A waveguide of width 3 with three bulges

x | 0 | 6 | 10 | 16 | 18 | 19 | 21 | 24 | 27 | 29 | 32 | 35
ceiling | 3 | 1 | 4 | 6 | 5 | 6 | 4 | 2 | 1 | 4 | 4 | 3
floor | 0 | 0 | 0 | 0 | 0 | 0 | 0 | 0 | 0 | 0 | 0 | 0

Two hard walls run straight between these heights, and level beyond them. Bound the eigenvalues λₙ of −∇² below the continuum.

Bounds are rounded outwards (lower ones down, upper ones up), and all levels with the potential V are rounded down. Gaps and percentages come from the printed numbers.

The continuum's edge is π²/9 = 1.096623. A cross-section of width w costs at least V = π²/w², so the lowest level of −f″ + Vf is a lower bound. Trial states f(x) times the local transverse ground state instead see W = V + (π²(a² + ab + b²)/3 + (a − b)²/4)/w², where a and b are the floor's and ceiling's slopes. So every level of −f″ + Wf is an upper bound (Born–Huang).

x | w | a, b | Ww²
0 to 6 | 3 to 1 | 0, −1/3 | 28π²/27 + 1/36 = 10.26
6 to 10 | 1 to 4 | 0, 3/4 | 19π²/16 + 9/64 = 11.86
10 to 16 | 4 to 6 | 0, 1/3 | 28π²/27 + 1/36 = 10.26
16 to 18 | 6 to 5 | 0, −1/2 | 13π²/12 + 1/16 = 10.75
18 to 19 | 5 to 6 | 0, 1 | 4π²/3 + 1/4 = 13.41
19 to 21 | 6 to 4 | 0, −1 | 4π²/3 + 1/4 = 13.41
21 to 24 | 4 to 2 | 0, −2/3 | 31π²/27 + 1/9 = 11.44
24 to 27 | 2 to 1 | 0, −1/3 | 28π²/27 + 1/36 = 10.26
27 to 29 | 1 to 4 | 0, 3/2 | 7π²/4 + 9/16 = 17.83
29 to 32 | 4 | 0, 0 | π² = 9.870
32 to 35 | 4 to 3 | 0, −1/3 | 28π²/27 + 1/36 = 10.26

At the energy edge − κ², the solution that decays on the left starts with f′/f = κ. By Sturm, a level lies lower exactly if f has a node or ends with f′/f < −κ. In unit steps, integrate with each step's least V at κ = 0.86, and with its largest W at κ = 0.79. The integration carries unrounded values.

to x | w there | least V | f′/f | largest W | f′/f
1 | 8/3 | 1.097 | 0.860 | 1.443 | 0.955
2 | 7/3 | 1.388 | 0.993 | 1.885 | 1.165
3 | 2 | 1.813 | 1.186 | 2.566 | 1.430
4 | 5/3 | 2.467 | 1.437 | 3.695 | 1.784
5 | 4/3 | 3.553 | 1.777 | 5.773 | 2.296
6 | 1 | 5.552 | 2.273 | 10.263 | 3.127
7 | 7/4 | 3.223 | 1.710 | 11.861 | 3.374
8 | 5/2 | 1.579 | 1.159 | 3.873 | 1.871
9 | 13/4 | 0.934 | 0.832 | 1.898 | 1.243
10 | 4 | 0.617 | 0.607 | 1.123 | 0.878
11 | 13/3 | 0.526 | 0.487 | 0.641 | 0.567
12 | 14/3 | 0.453 | 0.394 | 0.547 | 0.411
13 | 5 | 0.395 | 0.310 | 0.471 | 0.291
14 | 16/3 | 0.347 | 0.229 | 0.411 | 0.175
15 | 17/3 | 0.307 | 0.145 | 0.361 | 0.050
16 | 6 | 0.274 | 0.052 | 0.320 | −0.106
17 | 11/2 | 0.274 | −0.032 | 0.356 | −0.255
18 | 5 | 0.326 | −0.065 | 0.430 | −0.403
19 | 6 | 0.274 | −0.161 | 0.536 | −0.562
20 | 5 | 0.274 | −0.295 | 0.536 | −1.110
21 | 4 | 0.395 | −0.363 | 0.838 | −99.1
22 | 10/3 | 0.617 | −0.186 | 1.030 | node
23 | 8/3 | 0.888 | 0.318 | 1.609 | –
24 | 2 | 1.388 | 0.885 | 2.861 | –
25 | 5/3 | 2.467 | 1.415 | 3.695 | –
26 | 4/3 | 3.553 | 1.776 | 5.773 | –
27 | 1 | 5.552 | 2.273 | 10.263 | –
28 | 5/2 | 1.579 | 1.193 | 17.834 | –
29 | 4 | 0.617 | 0.682 | 2.853 | –
30 | 4 | 0.617 | 0.566 | 0.617 | –
31 | 4 | 0.617 | 0.529 | 0.617 | –
32 | 4 | 0.617 | 0.517 | 0.617 | –
33 | 11/3 | 0.617 | 0.512 | 0.763 | –
34 | 10/3 | 0.734 | 0.582 | 0.924 | –
35 | 3 | 0.888 | 0.692 | 1.140 | –

The first ends above −0.86 with no node, so no level is below 0.3570. The second has a node, so λ₁ ≤ 0.4726. These and finer steps give these levels, where with V only the first is a bound:

step | levels with V | with W
1 | 0.3637, 0.5502, 0.7588, 0.7773, 1.0537, 1.0824 | 0.4687, 0.7291, 0.8842, 1.0063
1/4 | 0.3872, 0.5843, 0.7868, 0.8217 | 0.4407, 0.6778, 0.8421, 0.9319
1/32 | 0.3945, 0.5956, 0.7963, 0.8363 | 0.4331, 0.6641, 0.8324, 0.9136

Cutting off a lead 1.5 widths down with a Robin wall of coefficient κ leaves a tail that costs at least its threshold minus κ². So λₙ is at least the smaller of that and the cut region's n-th level, which finite elements bound by Lehmann–Goerisch. The same functions, with tails that decay at the rate κ, give upper bounds. Binding is the edge minus the upper bound.

n | κ | lower | upper | binding/edge | gap/binding
1 | 0.8264 | 0.413505 | 0.413507 | 62.3% | 0.00029%
2 | 0.6817 | 0.631745 | 0.631747 | 42.4% | 0.00043%
3 | 0.5211 | 0.824921 | 0.824923 | 24.8% | 0.00074%
4 | 0.4644 | 0.880886 | 0.880888 | 19.7% | 0.00093%

Neumann cuts at x = 0 and 35 leave level 5 at or above 1.191, so exactly four levels lie below the edge. Of the binding energies of the first four, in steps of 1/32, V gives 103%, 108%, 111% and 121%, and W gives 97%, 93%, 97% and 85%.